Two-sided bounds on the three lowest M = 0⁺ levels of charges −1, −1, +3/2 with masses 1.2, 1, ∞ in a plane

Particles 1, 2 and 3 have charges −1, −1, +3/2 and masses 1.2, 1, ∞, and move in a continuous plane, with 1/r potentials. With ħ = 1,
H = p₁²/2.4 + p₂²/2 − 1.5/r₁ − 1.5/r₂ + 1/r₁₂,
where r₁ and r₂ are measured from particle 3.
The M = 0⁺ sector has angular momentum 0 and even parity under reflection. Its continuum starts at E∞ = −5.4, the 1s energy of the pair (1, 3). Enclose its lowest levels E₁ ≤ E₂ ≤ E₃, relative to the binding energies Bₖ = E∞ − Eₖ.

Bounds and the final ranges are rounded outwards (lower ends down, upper ends up). Gaps, shortfalls and percentages come from the printed numbers, unless stated otherwise.

Dropping the repulsion. Removing the positive term 1/r₁₂ lowers every level and leaves the hydrogenic energies −1.35/(n₁ − ½)² − 1.125/(n₂ − ½)², of which those with both particles above 1s lie in the continuum. So E₁ ≥ −9.9000 (1s1s), E₂ ≥ −5.9000 (1s2s), E₃ ≥ −5.5800 (1s3s) and E₄ ≥ −5.4919 (1s4s). Particle 1's orbital is named first. The radial functions begin 1s ∝ exp(−3.6r₁), 1s ∝ exp(−3r₂), 2s ∝ (1 − 2r₂) exp(−r₂), 3s ∝ (1 − 2.4r₂ + 0.72r₂²) exp(−0.6r₂) and 4s ∝ (1 − (18/7)r₂ + 1.10r₂² − 0.105r₂³) exp(−(3/7)r₂).

Bazley's projection. Part of the repulsion can be put back: summed over the lowest j of these states, Cauchy–Schwarz gives 1/r₁₂ ≥ Σ |m⟩(D⁻¹)ₘₙ⟨n| with Dₘₙ = ⟨m|r₁₂|n⟩. For 1s1s, 1s2s, 1s3s and 1s4s,
D ≈ [0.451, −0.0943, −0.0397, −0.0233; −0.0943, 2.35, −0.743, −0.320; −0.0397, −0.743, 6.34, −1.83; −0.0233, −0.320, −1.83, 12.3],
D⁻¹ ≈ [2.24, 0.101, 0.0291, 0.0112; 0.101, 0.451, 0.0595, 0.0208; 0.0291, 0.0595, 0.173, 0.0273; 0.0112, 0.0208, 0.0273, 0.0859],
whose diagonal keeps 58%, 76%, 77% and 73% of their mean repulsions 3.85, 0.593, 0.224 and 0.117. Adding such a matrix, unrounded, to the j energies and diagonalizing gives the bounds below. States left out keep their energies, and are named in brackets where they set a bound.
j | up to | E₁ ≥ | E₂ ≥ | E₃ ≥ | E₄ ≥
1 | 1s1s | −7.6845 | −5.9000 (1s2s) | −5.5800 (1s3s) | −5.4919 (1s4s)
2 | 1s2s | −7.6695 | −5.5800 (1s3s) | −5.4919 (1s4s) | −5.4674
3 | 1s3s | −7.6664 | −5.4919 (1s4s) | −5.4893 | −5.4556 (1s5s)
4 | 1s4s | −7.6653 | −5.4893 | −5.4556 (1s5s) | −5.4372 (1s6s)
5 | 1s5s | −7.6648 | −5.4892 | −5.4372 (1s6s) | −5.4267 (1s7s)
6 | 1s6s | −7.6645 | −5.4892 | −5.4267 (1s7s) | −5.4263
7 | 1s7s | −7.6644 | −5.4892 | −5.4263 | −5.4200 (1s8s)
8 | 1s8s | −7.6642 | −5.4892 | −5.4263 | −5.4156 (1s9s)
9 | 1s9s | −7.6642 | −5.4892 | −5.4263 | −5.4125 (1s10s)

Temple and Lehmann. Take the bound on E₄ as ρ = −5.4125. No level lies between E₃ and ρ, so (H − E₃)(H + 5.4125) ≥ 0. Any ψ with ⟨H⟩ < −5.4125 and variance σ² then gives E₃ ≥ ⟨H⟩ − σ²/(−5.4125 − ⟨H⟩). Temple's bound uses the third Rayleigh–Ritz function, and Lehmann's the function that maximizes the right-hand side, among
ψ = P(Ω) exp(−3.6r₁ − 0.2r₂) + P(Ω − 1) exp(−0.24r₁ − 3r₂) + P(Ω − 2) exp(−3.6r₁ − 0.85r₂) + P(Ω − 2) exp(−4.2r₁ − 4.2r₂),
where each P(n) is a polynomial of degree n in r₁, r₂, r₁₂ (absent for n < 0). In a plane 1/r isn't square-integrable, so ‖Hψ‖ is finite only if the poles cancel. P is therefore restricted so that each term has the logarithmic slopes −3.6 in r₁, −3 in r₂ and 12/11 in r₁₂ at every contact where it doesn't vanish. The first that qualifies is, to three digits,
(1 − 2.8r₂ + 1.09r₁₂ − 3.05r₂r₁₂) exp(−3.6r₁ − 0.2r₂).
For φ = exp(−3.6r₁ − 0.2r₂), with θᵢ the angle at particle i,
Hφ/φ ≈ −5.42 − 1.4/r₂ + 1/r₁₂,
[H, r₁₂]φ/φ ≈ −0.917/r₁₂ + 3 cos θ₁ + 0.2 cos θ₂,
so a factor 1 + 1.09r₁₂ cancels φ's pole at r₁₂ = 0. The table gives the Ritz upper bound, that function's variance, the two lower bounds, and the gap from Lehmann to Ritz.
Ω | terms | Ritz | σ² | Temple | Lehmann | gap/B₃ | seconds
3 | 11 | −5.395 | 0.205 | – | – | – | 0.6
4 | 33 | −5.4228 | 0.0103 | −6.5 | −5.4271 | 0.18 | 1
5 | 77 | −5.4236 | 7.38e-4 | −5.491 | −5.4265 | 0.12 | 2
6 | 144 | −5.4236 | 1.65e-4 | −5.439 | −5.4258 | 0.093 | 4
7 | 238 | −5.42366 | 5.53e-5 | −5.4287 | −5.4250 | 0.057 | 5
Up to Ω = 3 the Ritz value exceeds −5.4125, so no lower bound is given. At Ω = 4, by the unrounded values, Lehmann gives up about 0.0063 in ⟨H⟩ to cut σ² from 0.0103 to 4.24e-5. Interval arithmetic certifies −5.4250 ≤ E₃ ≤ −5.42366, and the upper bound gives the scale B₃ ≈ 0.02366.

Lehmann's bound on E₃ at Ω = 5, with other proved values of ρ, each rounded down, and its shortfall from the upper bound −5.42366:
level that ρ bounds, and how | ρ | E₃ ≥ | shortfall/B₃
E₄, Bazley, j = 7 | −5.42 | −5.4511 | 1.2
E₄, as above | −5.4125 | −5.4265 | 0.12

Level 2. The lower bound on E₃ now serves as ρ = −5.425, with
ψ = P(Ω) exp(−3.6r₁ − 0.33r₂) + P(Ω − 1) exp(−0.4r₁ − 3r₂) + P(Ω − 2) exp(−4.2r₁ − 4.2r₂). Its first term has Hφ/φ ≈ −5.45445 − 1.335/r₂ + 1/r₁₂.
Ω | terms | Ritz | σ² | Temple | Lehmann | gap/B₂ | seconds
2 | 2 | −5.072 | 3.58 | – | – | – | 0.2
3 | 11 | −5.423 | 0.00415 | – | – | – | 0.4
4 | 31 | −5.46987 | 0.03858 | −6.33 | −5.483 | 0.18 | 0.6
5 | 68 | −5.47328 | 0.0111 | −5.71 | −5.4808 | 0.10 | 0.8
6 | 123 | −5.47387 | 0.00277 | −5.531 | −5.4788 | 0.067 | 2
7 | 199 | −5.47397 | 6.12e-4 | −5.487 | −5.4769 | 0.040 | 4
8 | 299 | −5.47398 | 1.42e-4 | −5.4769 | −5.4755 | 0.021 | 8
Up to Ω = 3 the Ritz value exceeds −5.425, so no lower bound is given. At Ω = 4, by the unrounded values, Lehmann gives up about 0.036 in ⟨H⟩ to cut σ² from 0.03858 to 4.53e-4. So −5.4755 ≤ E₂ ≤ −5.47398, and the upper bound gives the scale B₂ ≈ 0.07398.

Uncertified moments of three trial functions for E₂:
function | Ritz, Ω = 4 | Lehmann, Ω = 4 | Ritz, Ω = 8
⟨r₁⟩ | 0.2803 | 0.2778 | 0.2792
⟨r₂⟩ | 5.672 | 13.98 | 5.301
⟨r₁₂⟩ | 5.683 | 13.98 | 5.311
⟨1/r₁₂⟩ | 0.2385 | 0.08099 | 0.2555

Level 1. The lower bound on E₂, rounded down, now serves as ρ = −5.48, with
ψ = P(Ω) exp(−3.6r₁ − 3r₂) + P(Ω − 1) exp(−10r₁ − 10r₂). Its first term has Hφ/φ ≈ −9.9 + 1/r₁₂.
Ω | terms | Ritz | σ² | Temple | Lehmann | gap/B₁ | seconds
1 | 1 | −6.5 | 1.72 | −8.2 | −8.2 | 1.3 | 0.01
2 | 3 | −6.6 | 1.89 | −8.3 | −7.9 | 0.98 | 0.02
3 | 11 | −6.720 | 0.147 | −6.84 | −6.800 | 0.060 | 0.05
4 | 30 | −6.7223 | 0.0297 | −6.747 | −6.7297 | 0.0056 | 0.08
5 | 60 | −6.72275 | 0.00226 | −6.7246 | −6.72362 | 6.6e-4 | 0.2
6 | 103 | −6.722761 | 4.59e-4 | −6.72314 | −6.72298 | 1.7e-4 | 0.6
7 | 161 | −6.722762 | 2.00e-4 | −6.72293 | −6.722862 | 7.6e-5 | 2
8 | 236 | −6.7227624 | 1.054e-4 | −6.722848 | −6.722816 | 4.1e-5 | 4
So −6.722816 ≤ E₁ ≤ −6.7227624, and the upper bound gives the scale B₁ ≈ 1.323.

What mattered for E₁. With the space at Ω = 6 restricted in one way at a time, the unrounded bounds lie this far from the unrounded Ritz value at Ω = 8, in units of B₁:
restriction | terms | Ritz above | Lehmann below
full space | 103 | 7.3e-7 | 1.6e-4
without exp(−10r₁ − 10r₂) | 65 | 1.1e-4 | 0.013
Lifting the cusp conditions, at the price of an infinite variance, takes the Ritz excess from 2.8e-4 to 3.6e-5 at Ω = 4 (55 terms), from 6.2e-6 to 3.2e-6 at Ω = 5 (91 terms) and from 7.3e-7 to 3.8e-7 at Ω = 6 (140 terms).

Bazley's slack. At j = 9, with an eigenvector of about 0.999 1s1s − 0.046 1s2s − 0.013 1s3s − 0.0057 1s4s + …, the bound E₁ ≥ −7.6642 falls short of the best upper bound by 0.71 B₁. By the unrounded bounds, adding the single state 2s2s recovers 0.0071% of the shortfall and 2p2p 0.12%. Adding 2s3s recovers under 0.001%. These gains needn't add, and these states together recover 0.17%.

What follows. Far out, particle 2 feels −0.5/r, so B = 0.125/ν² defines an effective quantum number ν. The last 3 columns show how far each lower bound falls short of the best upper one, divided by that level's scale.
k | Bₖ | ν | no repulsion | Bazley | Lehmann
1 | 1.3227624 to 1.3228160 | 0.307 to 0.308 | 2.4 | 0.71 | 4.1e-5
2 | 0.07398 to 0.07550 | 1.28 to 1.30 | 5.8 | 0.21 | 0.021
3 | 0.02366 to 0.02500 | 2.23 to 2.30 | 6.6 | 0.11 | 0.057